Lattice gas on the Shastry–Sutherland lattice, with V₁, V₂, V₃, W₁ and W₂

The infinite Shastry–Sutherland lattice has sites (1,−2), (−2,−1), (2,1), (−1,2), repeated with periods (6,0) and (0,6), with metric R² = x² + y². Each site has an occupation n = 0 or 1, and H = Σ V nᵢnⱼ + Σ W nᵢnⱼnₖ, counting each pair once, with couplings labelled by symmetry class. W₁ acts on every image of the triangle (2,1), (−1,2), (1,4) (1 per site). W₂ acts on every image of the right triangle (1,−2), (2,1), (−1,2) (2 per site).

class | R² | example | pairs per site
1 | 8 | (4,−1) to (2,1) | 1/2
2 | 10 | (2,1) to (−1,2) | 2
3 | 20 | (−2,−1) to (2,1) | 1

Bound the least energy per site E₀ at each density θ from 0 to 1, for (V₁, V₂, V₃, W₁, W₂) = (10, 4, 4, 2, −1), (10, 5, 4, −3, 2), (10, 10, 7, 1, −3), (20, 18, 2, −10, −7) and (3, 1, −1, 1, 1).

With spatial averages θ = ⟨n⟩, P = ⟨nᵢnⱼ⟩ and T = ⟨nᵢnⱼnₖ⟩, the energy per site is E = (1/2)V₁P₁ + 2V₂P₂ + V₃P₃ + W₁T₁ + 2W₂T₂. An inequality that holds in every state of a small cluster can be averaged over all the cluster's symmetry images. That makes it a linear constraint on these moments in any configuration, periodic or not. Below, a, b, c, … are the values on a cluster's sites, in order, and brackets give the classes of their pairs. Coexisting domains of two structures attain the chord between their points (θ, E). Kanamori's method proves a chord to be E₀ by writing E minus the chord as a sum of nonnegative terms.

For (10, 4, 4, 2, −1), E = 5P₁ + 8P₂ + 4P₃ + 2T₁ − 2T₂. A search of periodic cells suggests these structures, with moments (θ, P₁, P₂, P₃, T₁, T₂):
I: the empty lattice; (0, 0, 0, 0, 0, 0); E = 0
II: particles only where x − y ≡ 1 mod 3 (4-site cell); (1/4, 0, 0, 0, 0, 0); E = 0
III: particles only where y ≡ 2 mod 3 (4-site cell); (1/2, 0, 1/4, 0, 0, 0); E = 2
IV: vacancies only where y ≡ 1, 5 mod 9 (12-site cell); (2/3, 1/3, 1/3, 1/2, 0, 1/6); E = 6
V: vacancies only where x + y ≡ 1 mod 3 (4-site cell); (3/4, 1/2, 1/2, 1/2, 1/4, 1/4); E = 17/2
VI: the full lattice; (1, 1, 1, 1, 1, 1); E = 17

On the right triangle a (1,−2), b (2,1), c (−1,2) [ac in class 3; abc in T₂], L₁ = ⟨ac(1−b)⟩ = P₃ − T₂ ≥ 0.
Chord I–II is exact, as E = 2L₁ + 5P₁ + 8P₂ + 2P₃ + 2T₁ ≥ 0.
On the square a (1,−2), b (−2,−1), c (2,1), d (−1,2), add these lines, whose means follow the arrows:
  −4(a + b + c + d) → −16θ
  4(ab + ac + bd + cd) → 16P₂
  4(ad + bc) → 8P₃
  −3(abc + abd + acd + bcd) → −12T₂
Over 2⁴ states the least sum is −4, so L₂ = 1 − 4θ + 4P₂ + 2P₃ − 3T₂ ≥ 0.
Chord II–III is exact, as E − (8θ − 2) = 2L₂ + 5P₁ + 2T₁ + 4T₂ ≥ 0.
On (4,−1), (2,1) [in class 1], L₃ = ⟨(1−a)(1−b)⟩ = 1 − 2θ + P₁ ≥ 0.
On (1,−2), (2,1), (−1,2) [ab, bc in class 2; ac in 3; abc in T₂], L₄ = ⟨(1−a)(1−b)(1−c)⟩ = 1 − 3θ + 2P₂ + P₃ − T₂ ≥ 0.
On the square a (1,−2), b (−2,−1), c (2,1), d (−1,2) [ab, ac, bd, cd in 2; ad, bc in 3], the integer N = a+b+c+d has ⟨N⟩ = 4θ and ⟨N²⟩ = 4θ + 8P₂ + 4P₃, so (N−2)(N−3) ≥ 0 gives L₅ = 3 − 8θ + 4P₂ + 2P₃ ≥ 0.
Chord III–IV is exact, as E − (24θ − 10) = 5L₃ + 2L₄ + L₅ + 2T₁ ≥ 0.
On (2,1), (−1,2) [in class 2], L₆ = ⟨(1−a)(1−b)⟩ = 1 − 2θ + P₂ ≥ 0.
On (2,1), (−1,2), (1,4) [ab, ac in class 2; abc in T₁], L₇ = ⟨a(1−b)(1−c)⟩ = θ − 2P₂ + T₁ ≥ 0.
Chord IV–V is exact, as E − (30θ − 14) = 5L₃ + 2L₄ + L₅ + 4L₆ + 2L₇ ≥ 0.
On (−2,−1), (2,1) [in class 3], L₈ = ⟨(1−a)(1−b)⟩ = 1 − 2θ + P₃ ≥ 0.
Chord V–VI is exact, as E − (34θ − 17) = 5L₃ + 2L₄ + 8L₆ + 2L₇ + 2L₈ ≥ 0.

So at chemical potential μ the ground state has θ = 1/4 for 0 < μ < 8, θ = 1/2 for 8 < μ < 24, θ = 2/3 for 24 < μ < 30 and θ = 3/4 for 30 < μ < 34. A linear program at fixed θ also bounds E₀, starting from the range that the one-site moment leaves each term alone (Fréchet's inequalities). The table gives its bound at the θ of II, III, IV and V as larger clusters are admitted, and the worst gap there, relative to the 9/4 by which III beats a random arrangement with the same θ, which has E = 17/4.

θ | 1/4 | 1/2 | 2/3 | 3/4 | gap
each term alone (Fréchet) | −1/2 | −1 | 13/3 | 15/2 | 133%
plus L on ≤ 3 sites | 0 | 2 | 17/3 | 17/2 | 15%
plus L on ≤ 4 sites | 0 | 2 | 6 | 17/2 | 0

For (10, 5, 4, −3, 2), E = 5P₁ + 10P₂ + 4P₃ − 3T₁ + 4T₂. The candidates are:
I: θ = 0, E = 0
II: θ = 1/4, E = 0
VII: particles only where y ≡ 1, 5 mod 9 (12-site cell); (1/3, 0, 0, 1/6, 0, 0); E = 2/3
III: θ = 1/2, E = 5/2
V: θ = 3/4, E = 39/4
VI: θ = 1, E = 20

On (2,1), (−1,2), (1,4) [bc in class 1; abc in T₁], L₉ = ⟨bc(1−a)⟩ = P₁ − T₁ ≥ 0.
Chord I–II is exact, as E = 3L₉ + 2P₁ + 10P₂ + 4P₃ + 4T₂ ≥ 0.
Chord II–VII is exact, as E − (8θ − 2) = 2L₂ + 3L₉ + 2P₁ + 2P₂ + 10T₂ ≥ 0.
On (2,1), (−1,2), (1,4) [bc in 1; ab, ac in 2; abc in T₁], L₁₀ = ⟨(1−a)(1−b)(1−c)⟩ = 1 − 3θ + P₁ + 2P₂ − T₁ ≥ 0.
Chord VII–III is exact, as E − (11θ − 3) = 2L₂ + 2L₉ + L₁₀ + 2P₁ + 10T₂ ≥ 0.
On the sites of L₂, add:
  a + b + c + d → 4θ
  −2(ab + ac + bd + cd) → −8P₂
  −2(ad + bc) → −4P₃
  3(abc + abd + acd + bcd) → 12T₂
Over 2⁴ states the least sum is 0, so L₁₁ = θ − 2P₂ − P₃ + 3T₂ ≥ 0.
Chord III–V is exact, as E − (29θ − 12) = 2L₃ + (5/3)L₅ + 2L₈ + 3L₁₀ + (4/3)L₁₁ ≥ 0.
On (1,−2), (2,1), (−1,2) [ab, bc in class 2; abc in T₂], L₁₂ = ⟨b(1−a)(1−c)⟩ = θ − 2P₂ + T₂ ≥ 0.
Chord V–VI is exact, as E − (41θ − 21) = 2L₃ + 12L₆ + 4L₈ + 3L₁₀ + 4L₁₂ ≥ 0.
So θ = 1/4 for 0 < μ < 8, θ = 1/3 for 8 < μ < 11, θ = 1/2 for 11 < μ < 29 and θ = 3/4 for 29 < μ < 41. At θ = 1/2 the linear program's bound, with Fréchet's inequalities always kept, drops from 5/2 to 2 without L₁₀. No other single L matters there.

For (10, 10, 7, 1, −3), E = 5P₁ + 20P₂ + 7P₃ + T₁ − 6T₂. The candidates are:
I: θ = 0, E = 0
II: θ = 1/4, E = 0
VII: θ = 1/3, E = 7/6
III: θ = 1/2, E = 5
IV: θ = 2/3, E = 65/6
V: θ = 3/4, E = 59/4
VI: θ = 1, E = 27

Chord I–II is exact, as E = 6L₁ + 5P₁ + 20P₂ + P₃ + T₁ ≥ 0.
Chord II–VII is exact, as E − (14θ − 7/2) = (7/2)L₂ + 5P₁ + 6P₂ + T₁ + (9/2)T₂ ≥ 0.
Chord VII–III is exact, as E − (23θ − 13/2) = (7/2)L₂ + 3L₁₀ + 2P₁ + 4T₁ + (9/2)T₂ ≥ 0.
Chord III–IV is exact, as E − (35θ − 25/2) = 2L₃ + 6L₄ + (1/2)L₅ + 3L₁₀ + 4T₁ ≥ 0.
Chord IV–V is exact, as E − (47θ − 41/2) = 5L₃ + 6L₄ + (1/2)L₅ + 8L₆ + L₇ ≥ 0.
Chord V–VI is exact, as E − (49θ − 22) = 5L₃ + 6L₄ + 10L₆ + L₇ + L₈ ≥ 0.
So θ = 1/4 for 0 < μ < 14, θ = 1/3 for 14 < μ < 23, θ = 1/2 for 23 < μ < 35, θ = 2/3 for 35 < μ < 47 and θ = 3/4 for 47 < μ < 49. At θ = 1/2 the linear program's bound drops from 5 to 7/2 without L₁₀. No other single L matters there.

For (20, 18, 2, −10, −7), E = 10P₁ + 36P₂ + 2P₃ − 10T₁ − 14T₂. The candidates are:
I: θ = 0, E = 0
II: θ = 1/4, E = 0
VII: θ = 1/3, E = 1/3
VIII: particles only where x ≡ 1 mod 2 (4-site cell); (1/2, 1/2, 0, 1/2, 0, 0); E = 6
VI: θ = 1, E = 24

On (1,−2), (2,1), (−1,2) [ab in class 2; abc in T₂], L₁₃ = ⟨ab(1−c)⟩ = P₂ − T₂ ≥ 0.
Chord I–II is exact, as E = 2L₁ + 10L₉ + 12L₁₃ + 24P₂ ≥ 0.
Chord II–VII is exact, as E − (4θ − 1) = L₂ + 10L₉ + 11L₁₃ + 21P₂ ≥ 0.
Chord VII–VIII is exact, as E − (34θ − 11) = L₂ + 10L₁₀ + 11L₁₃ + P₂ ≥ 0.
Chord VIII–VI is exact, as E − (36θ − 12) = L₂ + L₆ + 10L₁₀ + 11L₁₃ ≥ 0.
So θ = 1/4 for 0 < μ < 4, θ = 1/3 for 4 < μ < 34 and θ = 1/2 for 34 < μ < 36. At θ = 1/3 the linear program's bound drops from 1/3 to 0 without L₂ and −8/9 without L₁₃. No other single L matters there.

For (3, 1, −1, 1, 1), E = (3/2)P₁ + 2P₂ − P₃ + T₁ + 2T₂. The candidates are:
I: θ = 0, E = 0
IX: particles only where x + y ≡ 1, 11 mod 12 (8-site cell); (1/4, 0, 0, 1/4, 0, 0); E = −1/4
VII: θ = 1/3, E = −1/6
VIII: θ = 1/2, E = 1/4
IV: θ = 2/3, E = 1
V: θ = 3/4, E = 2
VI: θ = 1, E = 11/2

Chord I–IX is exact, as E + θ = L₁₁ + L₁₃ + (3/2)P₁ + 3P₂ + T₁ ≥ 0.
On a (1,−2), b (4,−1), c (2,1), d (−1,2), e (5,2), f (1,4), add:
  −(b + c) → −2θ
  bc + df → 2P₁
  ab + be → 2P₂
  −(ad + ef) → −2P₃
  −(abc + bce + cdf) → −3T₁
  acd + cef → 2T₂
Over 2⁶ states the least sum is −1, so L₁₄ = 1 − 2θ + 2P₁ + 2P₂ − 2P₃ − 3T₁ + 2T₂ ≥ 0.
Chord IX–VII is exact, as E − (θ − 1/2) = (1/2)L₁₄ + (1/2)P₁ + P₂ + (5/2)T₁ + T₂ ≥ 0.
Chord VII–VIII is exact, as E − ((5/2)θ − 1) = (1/2)L₁₀ + (1/2)L₁₄ + 3T₁ + T₂ ≥ 0.
On (1,−2), (2,1), (−1,2) [ab in 2; ac in 3; abc in T₂], L₁₅ = ⟨a(1−b)(1−c)⟩ = θ − P₂ − P₃ + T₂ ≥ 0.
Chord VIII–IV is exact, as E − ((9/2)θ − 2) = (1/2)L₆ + (3/2)L₁₀ + (1/2)L₁₁ + (1/2)L₁₅ + (5/2)T₁ ≥ 0.
Chord IV–V is exact, as E − (12θ − 7) = (3/2)L₃ + (11/2)L₆ + L₇ + (1/2)L₁₁ + (1/2)L₁₅ ≥ 0.
Chord V–VI is exact, as E − (14θ − 17/2) = (3/2)L₃ + 7L₆ + L₇ + L₁₂ + L₁₅ ≥ 0.
So θ = 1/4 for −1 < μ < 1, θ = 1/3 for 1 < μ < 5/2, θ = 1/2 for 5/2 < μ < 9/2, θ = 2/3 for 9/2 < μ < 12 and θ = 3/4 for 12 < μ < 14. At θ = 2/3 the linear program's bound drops from 1 to 17/18 without L₁₅. No other single L matters there.

The searches whose results were kept took 0.6 s.